The best order of 6 unequal ions in a linear harmonic trap

6 classical particles move on the x axis: 2 of kind A (charge q = 1, trap energy 1.5x²), 3 of kind B (charge q = 3, trap energy x²) and 1 of kind C (charge q = 3, trap energy 2x²). A pair at distance r adds qq′/r. Find the order in the ground state, and enclose its energy E₀.

Bounds, including the cost of other orders, are rounded outwards (lower ones down, upper ones up), and the closest rival's energy down and its slack up. Percentages come from the printed bounds.

Clusters first. Write each trap energy as kx²/2. The k total 16, so Lagrange's identity bounds the trap energy below by Σ_pairs kk′r²/32, and each pair can be minimized alone.
pair | number | energy | best r | minimum
AA | 1 | (9/32)r² + 1/r | 1.211 | 1.2382
AB | 6 | (3/16)r² + 3/r | 2 | 2.2500
AC | 2 | (3/8)r² + 3/r | 1.587 | 2.8348
BB | 3 | (1/8)r² + 9/r | 3.302 | 4.0885
BC | 3 | (1/4)r² + 9/r | 2.621 | 5.1512
So E₀ ≥ 48.12. The sum of a triple's three such pair energies has the minimum (certified as below) AAB 6.056 (×3), AAC 7.447 (×1), BAB 8.668 (×6), BAC 10.482 (×6), BBB 13.685 (×1), BCB 15.062 (×3). Each pair lies in 4 triples, and dividing the total by 4 gives E₀ ≥ 49.84. The 15 clusters of 4, divided by 6, give 52.65. The 6 clusters of 5, divided by 4, give 55.50.

In a fixed order each pair energy is convex in x′ − x, so it lies above its tangent at trial positions, a constant force qq′/r². The particles then decouple. With G the net force on one from the others, minimizing kx²/2 − Gx gives E ≥ E_trial − Σ (kx − G)²/(2k) for that whole order. Take BBAACB at −2.87, −1.37, −0.41, 0.14, 1.02, 2.61. For each later particle, a row gives the distance, the pair energy and the force on that particle.
B₁ | 1.5, 6, 4 | 2.46, 1.21951, 0.496 | 3.01, 0.99668, 0.331 | 3.89, 2.31362, 0.595 | 5.48, 1.64234, 0.3
B₂ | 0.96, 3.125, 3.255 | 1.51, 1.98675, 1.316 | 2.39, 3.76569, 1.576 | 3.98, 2.26131, 0.568
A₃ | 0.55, 1.81818, 3.306 | 1.43, 2.0979, 1.467 | 3.02, 0.99338, 0.329
A₄ | 0.88, 3.40909, 3.874 | 2.47, 1.21457, 0.492
C₅ | 1.59, 5.66038, 3.56
particle | G | kx | slack
B₁ | −5.722 | −5.74 | 8.10×10⁻⁵
B₂ | −2.715 | −2.74 | 0.000156
A₃ | −1.351 | −1.23 | 0.00244
A₄ | 0.587 | 0.42 | 0.00465
C₅ | 3.952 | 4.08 | 0.00205
B₆ | 5.249 | 5.22 | 0.000210
The rows' pair energies sum to 12.17215 + 11.13875 + 4.90946 + 4.62366 + 5.66038, and the trap adds 19.28825. The minimum for BBAACB is therefore in [57.7830, 57.7927].

trial for BBAACB | lower | upper | gap/E₀
equal spacing 1.1 from −2.85, matched to the equilibrium | 31 | 63 | 55%
equilibrium rounded to 0.1 | 57.32 | 57.84 | 0.90%
equilibrium rounded to 0.01 | 57.7830 | 57.7927 | 0.017%
equilibrium rounded to 0.001 | 57.791762 | 57.791824 | 0.00011%
Measured from the final upper bound, the cluster bounds leave 17%, 14%, 8.9% and 4.0%.

The closest rival, BACABB, taken at −2.5, −1.2, −0.37, 0.46, 1.43, 2.93, has the unbalanced forces 0.011, 0.048, −0.14, −0.0001, 0.123, −0.061, so it can't go below its energy less its slack, 58.858 − 0.008 = 58.85. Certifying all 30 orders (up to reflection) at their equilibria, in interval arithmetic, took 0.04 s. The table has the lowest 14 and the highest two.
rank | order | spacings | E, at least
1 | BBAACB | 1.50, 0.96, 0.56, 0.87, 1.60 | 57.791817
2 | BACABB | 1.30, 0.83, 0.83, 0.98, 1.49 | 58.85
3 | BAACBB | 1.28, 0.57, 0.80, 1.29, 1.48 | 59.14
4 | BABACB | 1.27, 0.78, 0.83, 0.88, 1.58 | 60.23
5 | BAABCB | 1.27, 0.56, 0.77, 1.16, 1.57 | 61.01
6 | BABCAB | 1.27, 0.77, 1.15, 0.81, 1.29 | 61.57
7 | BBAABC | 1.49, 0.95, 0.55, 0.85, 1.21 | 62.28
8 | BBBAAC | 1.45, 1.24, 0.80, 0.54, 0.97 | 63.39
9 | BBABAC | 1.47, 0.97, 0.80, 0.77, 0.97 | 63.56
10 | ABCABB | 0.74, 1.21, 0.82, 0.97, 1.48 | 64.58
11 | ABACBB | 0.75, 0.91, 0.82, 1.28, 1.47 | 64.58
12 | BABABC | 1.27, 0.77, 0.82, 0.86, 1.19 | 64.95
13 | ACABBB | 0.81, 0.84, 0.82, 1.24, 1.44 | 65.96
14 | BAABBC | 1.27, 0.55, 0.75, 1.15, 1.17 | 65.97
29 | AABBBC | 0.55, 0.68, 1.08, 1.13, 1.14 | 75.01
30 | ABBBCA | 0.69, 1.12, 1.11, 1.07, 0.77 | 76.09
The first equilibrium's energy is at most 57.791818. So 57.791817 ≤ E₀ ≤ 57.791818, and the ground state is BBAACB. Any inequivalent order costs at least 1.0 more, about 1.7% of E₀.